Magnetization steps of spins 1/2 on a polyhedron of 12 triangles and 8 quadrilaterals

All 16 sites have spin s = 1/2. H = Σ J Sᵢ·Sⱼ over 34 bonds:
J = 1 on the path 1–2–…–16, 1–3, 1–7, 2–4, 2–8, 3–6, 5–8, 5–12, 6–12, 6–13, 6–16, 7–16, 8–12, 8–16, 9–12, 9–16, 10–15, 11–14, 11–15, 13–16
Bound the lowest energy E(S) of each total spin. With M the total Sᶻ, which M are provably the ground state's in H − hM?

Bounds on E(S) are rounded outwards (lower ones down, upper ones up), and the largest ε is rounded up. Gaps, steps and percentages come from the printed numbers.

The polarized state has E(8) = 34×0.25 = 8.5. A magnon Σ uᵢS⁻ᵢ lowers this by ε if εuᵢ = Σⱼ J sⱼ(uᵢ − uⱼ). Here Σⱼ J sⱼ is 1.5 on {1,4,10,14}, 2 on {2,3,5,7,9,11,13,15} and 3 on {6,8,12,16}, which leads to ε(ε − 1)(ε − 2)²(ε² − 6ε + 17/2)(ε³ − 7ε² + 15ε − 19/2)²(ε⁴ − 9ε³ + (53/2)ε² − (57/2)ε + 29/4) = 0. The largest ε is the top root of ε⁴ − 9ε³ + (53/2)ε² − (57/2)ε + 29/4, just under 4.241. Magnons are bosons whose hard cores and SᶻSᶻ repulsion (J > 0) only raise the energy, so E(8 − k) ≥ 8.5 − 4.241k, and ε is the saturation field.

For S = 6, split H − (79/18)M into solvable pieces and their symmetry images, whose minima add up to a lower bound. S(A) sums the spins on the sites A, and a ⊗ b → c gives the sizes of two spins and of their sum. M′ is a piece's own M:
  S₁·S₇ − M′ is least at 1/2 ⊗ 1/2 → 0: −3/4 − 1×0 = −3/4; likewise S₄·S₅, S₉·S₁₀ and S₁₃·S₁₄
  (34/81) S₂·S(1,4) − (17/27)M′ is least at 1/2 ⊗ 1 → 1/2: (34/81)×(−1) − (17/27)×(1/2) = −119/162; likewise S₃·S(1,4), S₁₁·S(10,14) and S₁₅·S(10,14)
  (79/162) S₂·S(1,3,4) − (79/81)M′ is least at 1/2 ⊗ 3/2 → 1: (79/162)×(−5/4) − (79/81)×1 = −1027/648; likewise S₃·S(1,2,4), S₁₁·S(10,14,15) and S₁₅·S(10,11,14)
  (1/3) S₆·S(3,5) − (1/2)M′ is least at 1/2 ⊗ 1 → 1/2: (1/3)×(−1) − (1/2)×(1/2) = −7/12 [8 images]
  (1/9) S₆·S(3,13) − (1/6)M′ is least at 1/2 ⊗ 1 → 1/2: (1/9)×(−1) − (1/6)×(1/2) = −7/36; likewise S₈·S(2,9), S₁₂·S(5,11) and S₁₆·S(7,15)
  (2/9) S₆·S(3,5,7) − (4/9)M′ is least at 1/2 ⊗ 3/2 → 1: (2/9)×(−5/4) − (4/9)×1 = −13/18; likewise S₈·S(2,5,7), S₁₂·S(9,11,13) and S₁₆·S(9,13,15)
  (1/162) S(1,2,3)² − (1/54)M′ is least at spin 1/2: (1/162)×(3/4) − (1/54)×(1/2) = −1/216; likewise S(2,3,4)², S(10,11,15)² and S(11,14,15)²
  (2/9) S(5,6,12)² − (2/3)M′ is least at spin 1/2: (2/9)×(3/4) − (2/3)×(1/2) = −1/6 [8 images]
  (13/162) S(1,4)·S(2,3) − (13/81)M′ is least at 1 ⊗ 1 → 1: (13/162)×(−1) − (13/81)×1 = −13/54; likewise S(10,14)·S(11,15)
  (1/9) S(6,8)·S(12,16) − (1/9)M′ is least at 1 ⊗ 1 → 0: (1/9)×(−2) − (1/9)×0 = −2/9
Bonds in several pieces get their full J: 79/162 + 34/81 + 13/162 + 1/81 = 1 on 1–2; 2×79/162 + 2×1/81 = 1 on 2–3; 2×1/3 + 2/9 + 1/9 = 1 on 2–8; 4/9 + 1/3 + 2/9 = 1 on 5–6; 2×4/9 + 1/9 = 1 on 5–12, 6–12 (and bonds equivalent by symmetry). The pieces' fields total 1 + 2×79/81 + 2×17/27 + 13/81 + 1/54 = 79/18 on 1, 4, 10, 14; 2×79/81 + 17/27 + 2×1/2 + 4/9 + 1/6 + 13/81 + 2×1/54 = 79/18 on 2, 3, 11, 15; 1 + 2×2/3 + 2×1/2 + 2×4/9 + 1/6 = 79/18 on 5, 7, 9, 13; 4×2/3 + 2×1/2 + 4/9 + 1/6 + 1/9 = 79/18 on 6, 8, 12, 16. Subtract the squares' s(s+1) terms, 73/18. The sum is −4×3/4 − 4×119/162 − 4×1027/648 − 8×7/12 − 4×7/36 − 4×13/18 − 4×1/216 − 8×1/6 − 2×13/54 − 2/9 − 73/18 = −481/18, so at M = S, E(S) ≥ −481/18 + (79/18)S.

A moment bound minimizes ⟨H⟩ requiring only ⟨O†O⟩ ≥ 0 for spin polynomials O of a given degree, and that S² acts as S(S+1) in the moments used. From degree 2 it also uses two facts about a sector's lowest state: ⟨[H, Sᵢ·Sⱼ×Sₖ]⟩ = 0, and ⟨[O, [H, O]]⟩ ≥ 0 for O = Σ c Sᵢ·Sⱼ. At S = 6 the sizes are 26 (<0.1 s) and 826 (2 s) moments. Certified bounds on E(S), with the pieces retuned for each S:
S | multiplets | magnons ≥ | pieces ≥ | degree 1 ≥ | degree 2 ≥ | trial ≤
7 | 15 | 4.259 | 4.000 | −5.806 | 4.259 | 4.260
6 | 104 | 0.018 | −0.389 | −8.708 | 0.768 | 0.866
5 | 440 | −4.223 | −4.223 | −11.180 | −2.197 | −1.987
4 | 1260 | −8.464 | −7.500 | −13.240 | −4.636 | −4.345
3 | 2548 | −12.705 | −9.500 | −14.888 | −6.564 | −6.224
2 | 3640 | −16.946 | −10.500 | −16.124 | −8.038 | −7.713
1 | 3432 | −21.187 | −11.500 | −16.934 | −9.029 | −8.743
0 | 1430 | −25.428 | −12.500 | −16.889 | −9.463 | −9.363

Relative to the spectrum's width, about 8.5 + 9.363 = 17.863, the worst gaps to the trial energies are 90% for magnons (at S = 0), 18% for pieces (at S = 3), 56% for degree 1 (at S = 7) and 1.9% for degree 2 (at S = 3).

M = S is lowest wherever its trial energy − hS is below the lower bound − hS′ of every other spin S′. That proves these steps below saturation:
  M = 0 between h = 0 and −9.029 + 9.363 = 0.334
  M = 5 between h = −1.987 + 4.636 = 2.649 and 0.768 + 1.987 = 2.755
  M = 6 between h = 0.866 + 2.197 = 3.063 and 4.259 − 0.866 = 3.393
  M = 7 between h = 4.26 − 0.768 = 3.492 and 8.5 − 4.26 = 4.24
The widest of these, at 7/8 of the full M, spans 18% of the saturation field. The table leaves M = 1, 2, 3 and 4 undecided.